Anisotropic chiral two-photon Rabi model with a Kerr term: bounds on ⟨a†a⟩

A doublet (σz = ±1, σ₊ = σ₋† = |↑⟩⟨↓|) couples to untruncated oscillators a and b. In units of a's quantum,
H = a†a + 2b†b + 0.25σz + 0.02a†²a² + 0.1(a²σ₊ + a†²σ₋) + 0.6(b†²σ₊ + b²σ₋).
Enclose ⟨a†a⟩ in the lowest of the states that H connects to |0,0,↓⟩ (no quanta in a, none in b).

Bounds are rounded outwards (lower ones down, upper ones up), and pivots are rounded down. Widths come from the printed numbers.

a²σ₊ annihilates |0,0,↓⟩, and b†²σ₊ and a†²σ₋ alternately generate |0,0,↓⟩, |0,2,↑⟩, |2,2,↓⟩, |2,4,↑⟩, |4,4,↓⟩, …. In this chain d(n) = ⟨n|H|n⟩ and β(n) = ⟨n−1|H|n⟩², counting sites from 0.
|2j,2j,↓⟩: d(2j) = 2j + 2(2j) − 0.25 + 0.02(2j)(2j−1) = 0.08j² + 5.96j − 0.25, β(2j) = 0.01(2j)(2j−1).
|2j,2j+2,↑⟩: d(2j+1) = 2j + 2(2j+2) + 0.25 + 0.02(2j)(2j−1) = 0.08j² + 5.96j + 4.25, β(2j+1) = 0.36(2j+2)(2j+1).
Thus d = −0.25, 4.25, 5.79, 10.29, 11.99, 16.49, 18.35, 22.85, … and β = 0, 0.72, 0.02, 4.32, 0.12, 10.8, 0.3, 20.16, ….

The lowest state is a trial state for H + εa†a, whose lowest level therefore obeys E(ε) ≤ E(0) + ε⟨a†a⟩. So E(0) is needed from above, and E(±ε) from below. The state ψ = (50, −9) has Σψ² = 2581 and Σdψ² = −625 + 344.25 = −280.75, and the links subtract 2(450√0.72) ≥ 763.67, so ⟨H⟩ ≤ (−280.75 − 763.67)/2581 ≤ −0.4046. Its own value of a†a, (0)/2581 ≈ 0, is no bound.

For ε = 0.05, d(2j) = 0.08j² + 6.06j − 0.25 and d(2j+1) = 0.08j² + 6.06j + 4.25. For any weight q > 0, a link can lower the energy by at most qψ(n)² + (β/q)ψ(n−1)², by a completed square. So H ≥ diag R, with R(n) = d(n) − q(n) − β(n+1)/q(n+1) and q(0) = 0. The weights q(2j) = 2(2j) and q(2j+1) = 2(2j+2) give
R(2j) = 0.08j² + 6.06j − 0.25 − 2(2j) − 0.18(2j+1) = 0.08j² + 1.7j − 0.43,
R(2j+1) = 0.08j² + 6.06j + 4.25 − 2(2j+2) − 0.005(2j+1) = 0.08j² + 2.05j + 0.245.
Beyond site 3, R(n) ≥ R(4) = 3.29 ≥ x = −0.4049, so there the pivots of H − x, eliminated inwards by p(n) = d(n) − x − β(n+1)/p(n+1), are at least q(n). From q(4) = 8, rounding down:
p(3): 10.7949 − 0.12/8 → 10.7799
p(2): 6.2949 − 4.32/10.7799 → 5.8941
p(1): 4.6549 − 0.02/5.8941 → 4.6515
p(0): 0.1549 − 0.72/4.6515 → 0.0001
All are positive, so E(0.05) ≥ −0.4049.

For ε = −0.05, d(2j) = 0.08j² + 5.86j − 0.25 and d(2j+1) = 0.08j² + 5.86j + 4.25. The same q gives R(2j) = 0.08j² + 1.5j − 0.43 and R(2j+1) = 0.08j² + 1.85j + 0.245. Beyond site 3, R(n) ≥ R(4) = 2.89 ≥ x = −0.4049, and from q(4) = 8:
p(3): 10.5949 − 0.12/8 → 10.5799
p(2): 6.0949 − 4.32/10.5799 → 5.6865
p(1): 4.6549 − 0.02/5.6865 → 4.6513
p(0): 0.1549 − 0.72/4.6513 → 0.0001
So E(−0.05) ≥ −0.4049.

Hence ⟨a†a⟩ ≥ (−0.4049 + 0.4046)/0.05 = −0.006 (which is trivial) and ⟨a†a⟩ ≤ (−0.4046 + 0.4049)/0.05 = 0.006. With more digits in the energies, and ⟨a†a⟩ ≈ 3.99e-5 as the scale:
last site kept | ε | lower | upper | width/⟨a†a⟩
1 | ±0.1 | −0.0017 | 0.0017 | 85
1 | ±0.01 | −0.017 | 0.017 | 852
1 | ±0.001 | −0.17 | 0.17 | 8521
3 | ±0.1 | 0.0000383 | 0.0000416 | 0.083
3 | ±0.01 | 0.0000386 | 0.0000412 | 0.065
3 | ±0.001 | 0.000028 | 0.000051 | 0.58
5 | ±0.1 | 0.0000384 | 0.0000414 | 0.075
5 | ±0.01 | 0.00003973 | 0.00004003 | 0.0075
5 | ±0.001 | 0.00003980 | 0.00004000 | 0.0050

The curvature −E″(0) ≈ 2.9e-5 adds about 2.9e-5|ε| to the width at small ε, while errors in the energies are divided by |ε|. From the row with last site 5 and ε = ±0.001, 0.00003980 ≤ ⟨a†a⟩ ≤ 0.00004000.